Handy–Bessis bounds for the well exp(4x) − 8 exp(x) + 10 exp(−x) + 12 exp(−2x) + exp(−3x)

A particle on the whole line has H = ½p² + V, with V = exp(4x) − 8 exp(x) + 10 exp(−x) + 12 exp(−2x) + exp(−3x) and ħ = m = 1. Bound the lowest level, E₀.

Bounds, including derived ones, are rounded outwards (lower ones down, upper ones up). Widths and widening factors come from the printed numbers.

In z = eˣ the potential is z⁴ − 8z + 10z⁻¹ + 12z⁻² + z⁻³, and a prime is d/dx = z d/dz. The lowest state has no node, so μₜ = ∫zᵗψ dx are the moments of a positive measure. For a test function h, (H − E)h = R with
  R = −0.5h″ + (z⁴ − 8z + 10z⁻¹ + 12z⁻² + z⁻³ − E)h.
At E = E₀, ∫Rψ dx = 0. Taking h = zᵗ for any integer t gives
  μₜ₊₄ − 8μₜ₊₁ − [0.5t² + E]μₜ + 10μₜ₋₁ + 12μₜ₋₂ + μₜ₋₃ = 0
With μ₀ = 1, in terms of E, μ₁, μ₋₁, μ₂, μ₋₂, μ₃ and μ₋₃,
  μ₄ = E + 8μ₁ − 10μ₋₁ − 12μ₋₂ − μ₋₃
  μ₋₄ = 8 + 0.5μ₋₁ + Eμ₋₁ − 10μ₋₂ − μ₃ − 12μ₋₃
  μ₅ = −10 + 0.5μ₁ + Eμ₁ − 12μ₋₁ + 8μ₂ − μ₋₂
  μ₋₅ = −96 + 2μ₋₁ − 12Eμ₋₁ − μ₂ + 122μ₋₂ + Eμ₋₂ + 12μ₃ + 134μ₋₃

Their Hankel matrix must be positive, also when weighted by z. Where that fails, some h has R > 0, which the integral above forbids at E₀. At E = 7,
  h = 4z² − 32z + 87 − 87z⁻¹ + 30z⁻² + z⁻³
  h″ = 16z² − 32z − 87z⁻¹ + 120z⁻² + 9z⁻³
  R = 4z⁶ − 32z⁵ + 87z⁴ − 119z³ + 250z² − 415z − 185 + 902.5z⁻¹ − 136z⁻² − 668.5z⁻³ + 283z⁻⁴ + 42z⁻⁵ + z⁻⁶
R is positive for z > 0, with minimum 0.27 at z ≈ 1.61. As h > 0 too, the local energy E + R/h exceeds E, and E₀ > 7 (Barta).
At E = 15,
  h = 10z³ − 120z² + 556z − 1237.5 + 1370z⁻¹ − 730z⁻² + 150z⁻³ + z⁻⁴
  h″ = 90z³ − 480z² + 556z + 1370z⁻¹ − 2920z⁻² + 1350z⁻³ + 16z⁻⁴
  R = 10z⁷ − 120z⁶ + 556z⁵ − 1317.5z⁴ + 2135z³ − 3038z² + 352z + 11733.5 − 21218z⁻¹ + 10616z⁻² + 4969.5z⁻³ − 5913z⁻⁴ + 1080z⁻⁵ + 162z⁻⁶ + z⁻⁷
R is positive for z > 0, with minimum 1.4 at z ≈ 1.13. Here h changes sign at z ≈ 0.972 and 2.57. Kept only where h < 0, so that hR < 0, the test function is a trial state of energy below E, so E₀ < 15.
The table has the best bounds found as more moments are used, each with an exactly checked h. Diagonalization guides the search for E. The interval's width is relative to the first excitation energy, E₁ − E₀ ≈ 11.4.

moments | matrix size | E₀ | width | seconds
z⁻⁴ to z⁴ | 5 | ≥ 4.8 | — | 0.03
z⁻⁵ to z⁵ | 6 | ≥ 5.1 | — | 0.04
z⁻⁶ to z⁶ | 7 | ≥ 8.4 | — | 0.05
z⁻⁷ to z⁷ | 8 | [9.2, 13.7] | 0.39 | 0.06
z⁻⁸ to z⁸ | 9 | [9.8, 11.5] | 0.15 | 0.07
z⁻¹⁰ to z¹⁰ | 11 | [10.44, 10.76] | 0.028 | 0.1
z⁻¹² to z¹² | 13 | [10.653, 10.680] | 0.0024 | 0.2
z⁻¹⁴ to z¹⁴ | 15 | [10.6712, 10.6745] | 2.9×10⁻⁴ | 0.2
z⁻¹⁶ to z¹⁶ | 17 | [10.672152, 10.67248] | 2.9×10⁻⁵ | 0.3

With moments from z⁻¹⁰ to z¹⁰: leaving out the matrix weighted by z widens the interval to [9.9, 19.2], by a factor of 29.

E₀ is concave in the coefficient of z⁴ in V, with slope ⟨z⁴⟩. The same method gives E₀ ≥ 10.35375 at 0.96 and E₀ ≥ 10.97956 at 1.04. The chords to E₀ ≤ 10.67248 at 1 put ⟨z⁴⟩ in [7.67, 7.97], and diagonalization gives 7.82.

Let E* be the lowest level for V = exp(4x) − 4 exp(x) + 10 exp(−x) + 12 exp(−2x) + exp(−3x). With test functions h,
  R = −0.5h″ + (z⁴ − 4z + 10z⁻¹ + 12z⁻² + z⁻³ − E)h
  μₜ₊₄ − 4μₜ₊₁ − [0.5t² + E]μₜ + 10μₜ₋₁ + 12μₜ₋₂ + μₜ₋₃ = 0
  μ₄ = E + 4μ₁ − 10μ₋₁ − 12μ₋₂ − μ₋₃
  μ₋₄ = 4 + 0.5μ₋₁ + Eμ₋₁ − 10μ₋₂ − μ₃ − 12μ₋₃
  μ₅ = −10 + 0.5μ₁ + Eμ₁ − 12μ₋₁ + 4μ₂ − μ₋₂
At E = 14,
  h = 6z² − 43z + 105.4 − 97z⁻¹ + 30z⁻² + z⁻³
  h″ = 24z² − 43z − 97z⁻¹ + 120z⁻² + 9z⁻³
  R = 6z⁶ − 43z⁵ + 105.4z⁴ − 121z³ + 106z² + 262.9z − 1445.6 + 1830.5z⁻¹ − 232.2z⁻² − 777.1z⁻³ + 273z⁻⁴ + 42z⁻⁵ + z⁻⁶
R is positive for z > 0, with minimum 0.54 at z ≈ 1.55. Also h > 0, so E* > 14.
At E = 20,
  h = 30z³ − 360z² + 1645z − 3576 + 3845z⁻¹ − 1990z⁻² + 400z⁻³ + z⁻⁴
  h″ = 270z³ − 1440z² + 1645z + 3845z⁻¹ − 7960z⁻² + 3600z⁻³ + 16z⁻⁴
  R = 30z⁷ − 360z⁶ + 1645z⁵ − 3696z⁴ + 4550z³ − 350z² − 22258.5z + 68301 − 87242.5z⁻¹ + 39363z⁻² + 12860z⁻³ − 16063z⁻⁴ + 2820z⁻⁵ + 412z⁻⁶ + z⁻⁷
R is positive for z > 0, with minimum 1.3 at z ≈ 2.10. Here h changes sign at z ≈ 0.908 and 2.47, so E* < 20.
Moments from z⁻¹⁶ to z¹⁶ put E* in [16.824789, 16.82502], and E* − E₀ in [6.152309, 6.152868].